Raising a 2-RDM bound without knowing the answer: 10 electrons in 8 orbitals of Ni(NH₃)(CO)₂

Ni(NH₃)(CO)₂, trigonal planar at the metal. Its heavy atoms lie in the yz plane. Bond lengths in Å: Ni–C6, Ni–C8 1.76; C8–O9 1.15. We keep 10 electrons in 8 localized RHF/def2-SVP orbitals, and freeze the other 56. Filled in the mean field: 1 = sp(O9), 2 = πx(C8–O9), 3 = π(C8–O9), 4 = dyz(Ni), 5 = σ(C6–Ni–C8). Empty: 6 = πx*(C8–O9), 7 = π*(Ni–C8–O9), 8 = s(Ni).

H = Σ h_pq E_pq + ½ Σ (pq|rs)(E_pq E_rs − δ_qr E_ps), where E_pq = a_p†a_q + b_p†b_q, and a and b annihilate up and down electrons. Our bounds are for this finite model, defined by these rounded integrals, with h_pq = h_qp, (pq|rs) = (qp|rs) = (rs|pq) and all others zero. Repulsion integrals under 8 were replaced by their mean field. All energies are in millihartree.
h11 = −4803, h22 = −4407, h33 = −4476, h44 = −3727, h55 = −3310, h66 = −3648, h77 = −3577, h88 = −2123, h13 = −1, h14 = 2, h15 = 1, h18 = 80, h26 = 478, h34 = 26, h35 = −12, h37 = −400, h45 = −78, h47 = −52, h48 = −55, h57 = −102, h58 = −19, h78 = 14
(11|11) = 887, (11|22) = 619, (11|33) = 648, (11|44) = 167, (11|55) = 182, (11|66) = 457, (11|77) = 393, (11|88) = 164, (22|22) = 636, (22|33) = 594, (22|44) = 205, (22|55) = 223, (22|66) = 517, (22|77) = 428, (22|88) = 198, (33|33) = 669, (33|44) = 206, (33|55) = 224, (33|66) = 480, (33|77) = 449, (33|88) = 194, (44|44) = 885, (44|55) = 622, (44|66) = 287, (44|77) = 399, (44|88) = 373, (55|55) = 516, (55|66) = 296, (55|77) = 373, (55|88) = 331, (66|66) = 559, (66|77) = 475, (66|88) = 252, (77|77) = 500, (77|88) = 276, (88|88) = 285
(12|12) = 65, (13|13) = 73, (16|16) = 39, (17|17) = 29, (23|23) = 28, (26|26) = 137, (27|27) = 10, (35|35) = 11, (36|36) = 12, (37|37) = 105, (45|45) = 14, (47|47) = 21, (48|48) = 10, (57|57) = 96, (58|58) = 10, (67|67) = 20, (78|78) = 8
(11|18) = −24, (11|26) = −191, (11|34) = −13, (11|37) = 176, (11|45) = 11, (11|47) = −22, (11|48) = 8, (11|57) = −57, (22|18) = −13, (22|26) = −111, (22|35) = 17, (22|37) = 92, (22|45) = 14, (22|47) = −23, (22|48) = 10, (22|57) = −68, (33|18) = −14, (33|26) = −112, (33|34) = −8, (33|35) = 15, (33|37) = 125, (33|45) = 14, (33|47) = −25, (33|48) = 10, (33|57) = −70, (44|26) = 45, (44|34) = −11, (44|35) = −44, (44|37) = −65, (44|47) = 91, (44|57) = 185, (44|58) = 10, (55|26) = 46, (55|35) = −24, (55|37) = −58, (55|47) = 47, (55|57) = 109, (66|26) = 20, (66|35) = 27, (66|45) = 18, (66|47) = −20, (66|48) = 14, (66|57) = −68, (66|58) = −8, (77|26) = 26, (77|35) = 19, (77|37) = −26, (77|45) = 19, (77|48) = 12, (77|57) = −31, (88|26) = 37, (88|37) = −36, (88|47) = 16, (88|57) = 35
(12|16) = −48, (13|17) = 43, (18|26) = 8, (23|36) = −11, (23|67) = −14, (26|34) = 8, (26|35) = 14, (26|37) = −97, (27|36) = −11, (34|37) = −8, (35|37) = −12, (35|47) = −11, (35|57) = −29, (47|57) = 38

We want a good lower bound on the energy E of the lowest singlet, and will compare with a trial state only at the end. The variational 2-RDM (two-electron reduced density matrix) lower bound, or bootstrap, is a semidefinite program. Its unknowns are the one- and two-body moments (expectation values), and it minimizes ⟨H⟩ under conditions that the true state meets. The moments that it finds, the minimizer, need not be those of any state. They can be taken real, and averaged over spin rotations and the changes of orbitals' signs that leave H unchanged. We start with the sum rules ⟨N⟩ = 10, ⟨E_pq N⟩ = 10⟨E_pq⟩ and ⟨S²⟩ = 0, and with ⟨O†O⟩ ≥ 0 for every O that removes two electrons (the P condition), adds two (Q) or moves one (G). At each step we try further conditions, going on to larger ones, up to a limit, if none gains much. We shortlist them by their results, and from that list keep the cheapest that gains at least two thirds as much as the best.

For orbital 1, say, α1 = a1†a1, β1 = b1†b1, α1′ = 1 − α1, n1 = E11, m1 = 2 − n1, S1 is its spin, and z1, s1 and d1 project on zero, single and double occupation. Numbers are computed in floating point unless they are called proved. Proved bounds are rounded outwards. Unproved energies and gains can be off by 1 in their last digit, as we round them so that they add up. Working uses the printed numbers, an expectation value given without working uses the unrounded moments, and a 0 may be a small number rounded.

Step 1. P, Q and G give −23545.259. We show a few of the moments, rounded, in units of 10⁻⁴.
moment | meaning | minimizer
n7 | electrons in π*(Ni–C8–O9) | 707
n6 | electrons in πx*(C8–O9) | 591
m2 | holes in πx(C8–O9) | 543
m2n6 | holes in πx(C8–O9) times electrons in πx*(C8–O9) | 901
m5n7 | holes in σ(C6–Ni–C8) times electrons in π*(Ni–C8–O9) | 799
m3n7 | holes in π(C8–O9) times electrons in π*(Ni–C8–O9) | 640
S2·S6 | spin correlation of πx(C8–O9) and πx*(C8–O9) | −139
S3·S7 | spin correlation of π(C8–O9) and π*(Ni–C8–O9) | −107
S2·S3 | spin correlation of πx(C8–O9) and π(C8–O9) | −63
E62E73 | electrons from πx(C8–O9) to πx*(C8–O9) and from π(C8–O9) to π*(Ni–C8–O9) | 2573
E75² | a pair from σ(C6–Ni–C8) to π*(Ni–C8–O9) | −2479
E62² | a pair from πx(C8–O9) to πx*(C8–O9) | −2434

Erdahl's T1 condition is ⟨O†O + OO†⟩ ≥ 0 for any sum O of products of three annihilators. The three-body terms cancel. T2 is like T1, but for products of a creator followed by two annihilators. The negative eigenvalues of the whole T1 matrix, over spin orbitals, add up to −1863 in those units, with most weight on products of the orbitals 567 (12%), 238 (7%), 377 (6%) and 357 (6%). Those of T2 add up to −9642, led by 7†58 (5%), 5†37 (4%), 2†57 (4%) and 6†28 (3%).

To find the numbered tests, we scan thousands of simple inequalities at the minimizer, and pick a few that it breaks, favouring short ones with a large estimated gain.

(1) This tests the amplitude for moving an electron from σ(C6–Ni–C8) to π*(Ni–C8–O9) with the T2 operators u = b7†a3a7, v = b2†a2a3 and w = b5†a3a7, writing (u,v) for ⟨u†v + vu†⟩.
(u,u) = ⟨α3α7β7′ + α3′α7′β7⟩ = ⟨α7 − α3′α7 + α3′β7 − α7β7⟩ = 354 − 195 + 124 − 280 = 3
(v,v) = ⟨α2β2′α3 + α2′β2α3′⟩ = ⟨β2′ − α2′β2′ + α2′α3′ − β2′α3′⟩ = 271 − 169 + 35 − 77 = 60
(w,w) = ⟨α3β5′α7 + α3′β5α7′⟩ = ⟨α3′ − α3′β5′ − α3′α7 + β5′α7⟩ = 196 − 57 − 195 + 192 = 136
(u,v) = ⟨a2†b7†b2a7⟩ = −40
(u,w) = ⟨b7†b5α3′ − b7†b5α7⟩ = −14 − 56 = −70
(v,w) = ⟨a7†b2†b5a2⟩ = 6
For O = 3u + v + w, (O,O) = 9(3) + 60 + 136 + 6(−40) + 6(−70) + 2(6) = −425, which is impossible.

(2) W = 3 S3·S7 − 5 S2·S7 vanishes unless π*(Ni–C8–O9) has an unpaired electron. If only orbital 3 has one too, W ≥ −9/4, and if only 2 has, W ≥ −5/4. If both have, W is −½ in the quartet and −3 or 4 in the doublets. So W ≥ −3 s7.
⟨3 s7 + 3 S3·S7 − 5 S2·S7⟩ = 3(148) + 3(−107) − 5(60) = −177, which is impossible.

(3) X = β5′ + α6 − α2′ − β8 takes integer values, so X(X − 1) ≥ 0.
⟨½X(X − 1)⟩ = ⟨α2′ + β8 − α2′β5′ − α2′α6 + α2′β8 + β5′α6 − β5′β8 − α6β8⟩ = 271 + 80 − 73 − 271 + 54 + 68 − 72 − 75 = −18, which is impossible.

T2′ extends T2 by letting each of its two squares add its own single annihilators, on any of the same orbitals, to O. Braces limit O to some orbitals. Three sets in braces give the orbitals for each of O's three factors. Doublet or quartet limits O to that spin. We can ask that a few orbitals have a positive reduced density matrix, with only the electron numbers and spins that the other orbitals can complete. Its higher moments are new unknowns, shared with any other condition on those orbitals.
A condition's cost is its number of Lagrange multipliers: one for an equation or inequality, and r(r + 1)/2 for each spin block with r rows, which makes 6304 for P, Q and G. Its least eigenvalue is that of its matrix at the current minimizer, in the moments' units, with a row for each distinct product of operators. Its gain is the rise in the bound when we add it and solve again. A density matrix has a row for each allowed state. Higher moments are chosen to make the least eigenvalue as large as possible, even where kept conditions share them.
To search for good orbitals for a type of condition, we estimate the gains of many choices, solve with up to three of the most promising, and list the best. Other candidates may just take the orbitals of a numbered test. In all we solve with 15 conditions, and list 10.
condition | cost | least eigenvalue | gain
(3) alone | 1 | – | 0.127
(1) alone | 1 | – | 0.420
density matrix of {2,3,7} | 105 | −3.9 | 0.297
doublet T1 on {8}{4,5,7}{3,4,5,7} | 120 | −71 | 1.623
T1 on {3,8}{4,5,7}{4,5,7} | 192 | −69 | 1.812
T2′ on {5,7,8} | 606 | −52 | 0.924
density matrix of {2,3,5,7} | 902 | −1.8 | 1.133
density matrix of {2,5,6,8} | 902 | −1.1 | 0.508
T2 on {3,4,5,7}†{7,8}{3,5,8} | 1200 | −60 | 1.372
T2′ on {5,6,7}†{6,7}{2,3,5} | 1252 | −68 | 0.776
We keep doublet T1 on {8}{4,5,7}{3,4,5,7}, and the bound rises to −23543.636.

Step 2. From here on we mostly pick moments that have changed a lot, or that a test below depends on.
moment | meaning | last minimizer | minimizer
m2 | holes in πx(C8–O9) | 543 | 530
m2n7 | holes in πx(C8–O9) times electrons in π*(Ni–C8–O9) | 342 | 278
m3m5 | holes in π(C8–O9) times holes in σ(C6–Ni–C8) | 226 | 95
m5n8 | holes in σ(C6–Ni–C8) times electrons in s(Ni) | 280 | 94
E73² | a pair from π(C8–O9) to π*(Ni–C8–O9) | −1589 | −1623

The negative eigenvalues of T1 add up to −870, led by 357 (11%), 567 (9%), 377 (7%) and 238 (7%). Those of T2 add up to −5330, led by 2†57 (3%), 5†37 (3%), 7†37 (3%) and 6†28 (2%).

(4) X = α3′ + α4′ + α5′ − α7 takes integer values, so X(X − 1) ≥ 0.
⟨½X(X − 1)⟩ = ⟨α7 + α3′α4′ + α3′α5′ − α3′α7 + α4′α5′ − α4′α7 − α5′α7⟩ = 354 + 19 + 22 − 180 + 1 − 45 − 187 = −16, which is impossible.

(5) This tests the spins and occupations of πx(C8–O9), πx*(C8–O9) and π*(Ni–C8–O9) with the T2 operators u = a7†a2a6, v = b7†b2a6 and w = b7†a2b6.
(u,u) = ⟨α2α6α7′ + α2′α6′α7⟩ = ⟨α6 − α2′α6 + α2′α7 − α6α7⟩ = 290 − 265 + 54 − 76 = 3
(v,v) = ⟨β2α6β7′ + β2′α6′β7⟩ = ⟨α6 − β2′α6 + β2′β7 − α6β7⟩ = 290 − 175 + 54 − 100 = 69
(w,w) = ⟨α2β6β7′ + α2′β6′β7⟩ = ⟨β6 − α2′β6 + α2′β7 − β6β7⟩ = 290 − 175 + 85 − 76 = 124
(u,v) = ⟨a2†b7†b2a7⟩ = −31
(u,w) = ⟨a6†b7†b6a7⟩ = 25
(v,w) = ⟨−a2†b6†b2a6⟩ = −90
For O = 3u + 2v + w, (O,O) = 9(3) + 4(69) + 124 + 12(−31) + 6(25) + 4(−90) = −155, which is impossible.

(6) X = n6 − m2, the electrons in πx(C8–O9) and πx*(C8–O9) less 2, takes integer values, so X² ≥ X.
⟨X⟩ = ⟨n6 − m2⟩ = 580 − 530 = 50
⟨X²⟩ = ⟨m2 + n6 + 2 z2 + 2 d6 − 2 m2n6⟩ = 530 + 580 + 2(166) + 2(176) − 2(880) = 34
⟨½X(X − 1)⟩ = ½(34) − ½(50) = −8, which is impossible.

We solve with 29 conditions, and list 12. From a long list like this one we also drop some at random, but never the best of all.
condition | cost | least eigenvalue | gain
(6) alone | 1 | – | 0.024
(4) alone | 1 | – | 0.070
T2 on {7}†{2}{6} | 4 | −12 | 0.046
density matrix of {2,6} | 15 | −1.0 | 0.024
T1 on {3,8}{4,5,7}{4,5,7} | 192 | −25 | 0.264
density matrix of {3,4,5,7} | 902 | −1.2 | 0.677
T1 on {3,7}{2,3,4,5,6}{2,4,5,6,7} | 1411 | −34 | 0.596
T1 on {2,3,4,5,6,7} | 2695 | −37 | 0.680
quartet T2 on {2,3,4,6,7}†{2,3,5,6,7}{3,4,5,6,7} | 2850 | −28 | 0.764
T2′ on {2,3,6,7} | 2928 | −43 | 0.954
T2′ on {2,3,4,5,6,7}†{2,3,7}{2,3,6,7} | 5919 | −50 | 1.216
T2 on {2,3,4,5,6,7}†{2,3,7}{2,3,4,6,7} | 9486 | −47 | 0.831
The last addition has cut the gain of T1 on {3,8}{4,5,7}{4,5,7} from 1.812 to 0.264. We keep T2′ on {2,3,6,7}, and the bound rises to −23542.682.

Step 3. The unit is now 10⁻⁵.
moment | meaning | last minimizer | minimizer
z1 | sp(O9) empty | 72 | 84
S2·S7 | spin correlation of πx(C8–O9) and π*(Ni–C8–O9) | 468 | 263
S6·S8 | spin correlation of πx*(C8–O9) and s(Ni) | −304 | −81
E75 | an electron from σ(C6–Ni–C8) to π*(Ni–C8–O9) | −6013 | −6233
E81E37 | electrons from sp(O9) to s(Ni) and from π*(Ni–C8–O9) to π(C8–O9) | −517 | −611

The negative eigenvalues of T1 add up to −5141, led by 567 (11%), 238 (9%), 357 (8%) and 377 (7%). Those of T2 add up to −32691, led by 7†58 (3%), 7†38 (3%), 6†28 (3%) and 7†28 (3%).

(7) This tests the amplitude for moving two electrons from sp(O9) and π*(Ni–C8–O9) to π(C8–O9) and s(Ni) with the T2 operators u = b1†a1b7 and v = b1†b3a8.
(u,u) = ⟨α1β1′β7 + α1′β1β7′⟩ = ⟨α1′ − α1′β1′ − α1′β7 + β1′β7⟩ = 85 − 84 − 50 + 47 = −2, which is already impossible
(v,v) = ⟨β1′β3α8 + β1β3′α8′⟩ = ⟨β3′ − β1′β3′ + β1′α8 − β3′α8⟩ = 1721 − 10 + 74 − 161 = 1624
(u,v) = ⟨−a8†b3†b7a1⟩ = 159
For O = 11u − v, (O,O) = 121(−2) + 1624 − 22(159) = −2116, which is impossible.

condition | cost | least eigenvalue | gain
(7) with any coefficients | 3 | −17 | 0.025
density matrices of {3,4,5,7} and {4,5,7,8} | 1804 | −5.8 | 0.689
T2 on {1,3,7,8} | 2380 | −62 | 0.146
T2′ on {2,3,4,5,6,7}†{2,3,7}{2,3,6,7} | 5919 | −104 | 0.263
T2 on {2,3,4,5,6,7,8}†{3,5,7}{3,4,5,7,8} | 12894 | −352 | 0.480
doublet T1 | 14196 | −220 | 0.558
We keep the density matrices of {3,4,5,7} and {4,5,7,8}, and the bound rises to −23541.993.

Step 4.
moment | meaning | last minimizer | minimizer
m1 | holes in sp(O9) | 170 | 155
n8 | electrons in s(Ni) | 641 | 158
n7n8 | electrons in π*(Ni–C8–O9) times electrons in s(Ni) | 1152 | 148
S1·S8 | spin correlation of sp(O9) and s(Ni) | −13 | −14
E62 | an electron from πx(C8–O9) to πx*(C8–O9) | 3624 | 3649

The negative eigenvalues of T1 add up to −1017, led by 168 (8%), 118 (7%), 128 (6%) and 577 (6%). Those of T2 add up to −9657, led by 5†18 (3%), 6†18 (3%), 6†26 (2%) and 2†26 (2%).

(8) The spin of s(Ni) can couple to sp(O9) only while that holds one electron, and S1·S8 is −¾ in a singlet and ¼ in a triplet. So S1·S8 ≥ −¾ s1.
⟨¾ s1 + S1·S8⟩ = ¾(5) + (−14) = −10.25, which is impossible.

We solve with 8 conditions, and list 7.
condition | cost | least eigenvalue | gain
density matrix of {1,8} | 15 | −1.8 | 0.020
density matrices of {1,2,8}, {1,5,8}, {1,6,8} and {1,7,8} | 420 | −3.5 | 0.106
T2′ on {1,2,6,8} | 2928 | −54 | 0.145
doublet T1 | 14196 | −65 | 0.220
all of T1 | 15792 | −65 | 0.220
T2 on {1,2,3,4,5,6,7,8}†{1,2,6}{2,3,6,7,8} | 26392 | −71 | 0.309
T2′ on {1,2,3,6,7,8} | 30201 | −94 | 0.473
We keep T2′ on {1,2,3,6,7,8}, and the bound rises to −23541.520.

Step 5. The unit is now 10⁻⁴.
moment | meaning | last minimizer | minimizer
n8 | electrons in s(Ni) | 16 | 8
m1n8 | holes in sp(O9) times electrons in s(Ni) | 21 | 3
n6n8 | electrons in πx*(C8–O9) times electrons in s(Ni) | 26 | 4
E23E76 | electrons from π(C8–O9) to πx(C8–O9) and from πx*(C8–O9) to π*(Ni–C8–O9) | 354 | 348
E62E53 | electrons from πx(C8–O9) to πx*(C8–O9) and from π(C8–O9) to σ(C6–Ni–C8) | 11 | −8

The negative eigenvalues of T1 add up to −34, led by 468 (17%), 266 (13%), 367 (10%) and 366 (10%). Those of T2 add up to −383, led by 2†36 (4%), 2†26 (4%), 3†57 (4%) and 3†27 (3%).

condition | cost | least eigenvalue | gain
all of T1 | 15792 | −5.4 | 0.043
T2 on {1,2,3,4,5,6,7,8}†{1,2,6}{2,3,6,7,8} | 26392 | −5.1 | 0.110
T2′ on {2,3,5,6,7,8} | 30201 | −13 | 0.373
T2 on {1,2,3,4,5,6,7,8}†{1,2,3,7}{3,4,5,6,7} | 50932 | −8.0 | 0.340
We keep T2′ on {2,3,5,6,7,8}, and the bound rises to −23541.147.

We stop here, as the conditions' gains have become small next to their total so far.

How much is still missing? The bound has risen by 4.112, while the sum of T2's negative eigenvalues, in units of 10⁻⁴, has gone from −9642 to −155. But that sum can't see what T2 itself misses, so a small one doesn't mean a small gap. To know, we need an upper bound.
A configuration lists the number of electrons in each orbital. The upper bound comes from a trial state, here the lowest singlet eigenvector, at −23540.653. Its main configurations, with their weights rounded down, are 22222000 93.6%, 21122110 1.7%, 22220020 1.3%, 20222200 1.3%, 22022020 0.52%, 22211020 0.37%. So the gap was 4.606 and is now 0.494, with 89% of it closed.

These five additions cost 65254. Leaving out each addition in turn would lose 0.000, 0.000, 0.271, 0.337 and 0.373. So T2′ on {2,3,6,7}, for one, could now be dropped. For comparison, P, Q and G would leave 1.877 with all of T1 at a cost of 15792, or 0.100 with all of T2′ at a cost of 164856.

For the conditions that we kept, the Lagrange multipliers write H as a constant plus terms with nonnegative expectation values (a sum-of-squares certificate, too long to print). Rounding them and the trial state, checking in exact arithmetic and rounding the result outwards proves −23541.148 ≤ E ≤ −23540.652.
Evaluating the certificate in the trial state shows where the remaining gap is, rounded so as to add up: 0.002 in P, 0.032 in Q, 0.093 in G, 0.065 in the density matrices of {3,4,5,7} and {4,5,7,8}, 0.140 in T2′ on {1,2,3,6,7,8} and 0.162 in T2′ on {2,3,5,6,7,8}. The other conditions have under 0.001 each.